Density-matrix conditions for a cube in the attractive Hubbard model

The eight sites have one orbital each, and the 12 bonds are 1–2–3–4, 5–6–7–8, 1–4, 1–5, 2–6, 3–7, 4–8 and 5–8. The Hamiltonian is H = −t Σ hᵢⱼ + U Σ nᵢ↑nᵢ↓, where hᵢⱼ = Σσ (c†ᵢσ cⱼσ + h.c.) hops along a bond. Here t = 1 and U = −6, so energies are in units of t.

We bound E₀, the lowest energy of this finite lattice model with four electrons and any spin, by minimizing ⟨H⟩ under conditions that every two-electron density matrix obeys. The dual solutions are verified in interval arithmetic.

Bounds are rounded outwards (lower ones down, upper ones up). Gaps, gains and their percentages come from the printed numbers, and those marked ≤ are rounded up.

The one-electron levels are ±3 and ±1 (three times), so four free electrons leave an open shell, with two in the three orbitals at −1. The best determinant found gives E₀ ≤ −14.146 and a Lanczos vector of spin 0 over 784 determinants gives E₀ ≤ −15.276, a correlation energy of 1.130.

Averaged over spin rotations and the 48 permutations of the sites that preserve H, the one- and two-electron density matrices have 55 distinct entries, which fix ⟨H⟩ and are tied by ⟨Σnᵢ⟩ = 4 and ⟨c†c(Σnᵢ − 4)⟩ = 0. Condition D asks for ⟨A†A⟩ ≥ 0 for every combination A of products cc, which gives blocks of 36 singlet and 28 triplet pairs. Alone, it lets all 6 electron pairs take the ground state of two electrons with the one-body terms divided by 3. That energy is at least −6.2249 for a singlet and −1.3334 for a triplet, so E₀ ≥ 6×(−6.2249) = −37.3494.

Q does the same for c†c†, and G for c†c less a constant, with 64 charge and 64 spin operators. T1 and T2 ask for ⟨A†A + AA†⟩ ≥ 0 with A made of ccc or of c†cc, in which three-electron terms cancel; T2 has 512 spin-½ and 224 spin-3/2 operators. Symmetry splits the blocks further.

conditions | largest block | seconds | E₀ ≥ | gap/correlation energy
DQ | 10 | 0.05 | −37.350 | 1953%
DG | 12 | 0.07 | −15.416 | 12%
DQG | 12 | 0.09 | −15.416 | 12%
DQG + T1 | 26 | 0.2 | −15.416 | 12%
DQG + T2 terms within a bond | 14 | 0.1 | −15.416 | 12%
DQG + T2 terms on any two sites | 32 | 0.2 | −15.381 | 9.3%
DQG + T1 + T2 | 80 | 1.7 | −15.313 | 3.3%

The optima found violate the missing conditions by these lowest eigenvalues, for A with a unit vector of coefficients over distinct products of spin orbitals.

optimum | Q (singlet, triplet) | G (charge, spin) | T1 (spin ½, 3/2) | T2 (spin ½, 3/2)
D | ≥ 0, ≥ 0 | −0.73, −0.97 | −0.12, −0.045 | −0.97, −0.97
DQ | imposed | −0.73, −0.97 | −0.12, −0.045 | −0.97, −0.97
DG | ≥ 0, ≥ 0 | imposed | ≥ 0, ≥ 0 | −0.029, −0.020
DQG | imposed | imposed | ≥ 0, ≥ 0 | −0.029, −0.020
DQG + T1 | imposed | imposed | imposed | −0.029, −0.020

A most violated T2 operator at the DQG optimum has 0%, 41% and 59% of its weight on one, two and three sites. Of the 0.103 that T1 and T2 gain together, T1 alone brings 0% and T2 within bonds 0%. Taking one block out of DQG lowers its unrounded bound by 21.486 for G's spin block, 0.048 for D's singlets, 0.023 for G's charge block and 0.004 for D's triplets, and by under 0.001 for Q's singlets or Q's triplets. Some of the uncertified optimal moments compare with the symmetry-averaged trial state's as follows.

moment | DQ | DQG | all five | trial state
⟨n₁↑n₁↓⟩ | 0.721 | 0.199 | 0.198 | 0.197
⟨h₁₂⟩ | 0.227 | 0.488 | 0.484 | 0.483
⟨S₁·S₂⟩ | −0.014 | −0.021 | −0.022 | −0.022
natural occupation 1 | 0.970 | 1.577 | 1.559 | 1.560
natural occupation 2 | 0.560 | 0.619 | 0.623 | 0.621
natural occupation 3 | 0.560 | 0.619 | 0.623 | 0.621
natural occupation 4 | 0.560 | 0.619 | 0.623 | 0.621

As the electron number N varies, the first three rungs give these lower bounds.

N | best determinant | trial spin | E₀ ≤ | DQ | DG | DQG | last gap/correlation energy
2 | −7.10820 | 0 | −8.10766 | −8.10767 | −8.10767 | −8.10767 | ≤0.01%
3 | −9.570 | 1/2 | −10.126 | −19.539 | −11.766 | −11.766 | 295%
4 | −14.146 | 0 | −15.276 | −37.350 | −15.416 | −15.416 | 12%
5 | −16.065 | 1/2 | −16.987 | −61.259 | −18.973 | −18.973 | 215%
6 | −20.860 | 0 | −21.992 | −91.188 | −22.461 | −22.459 | 41%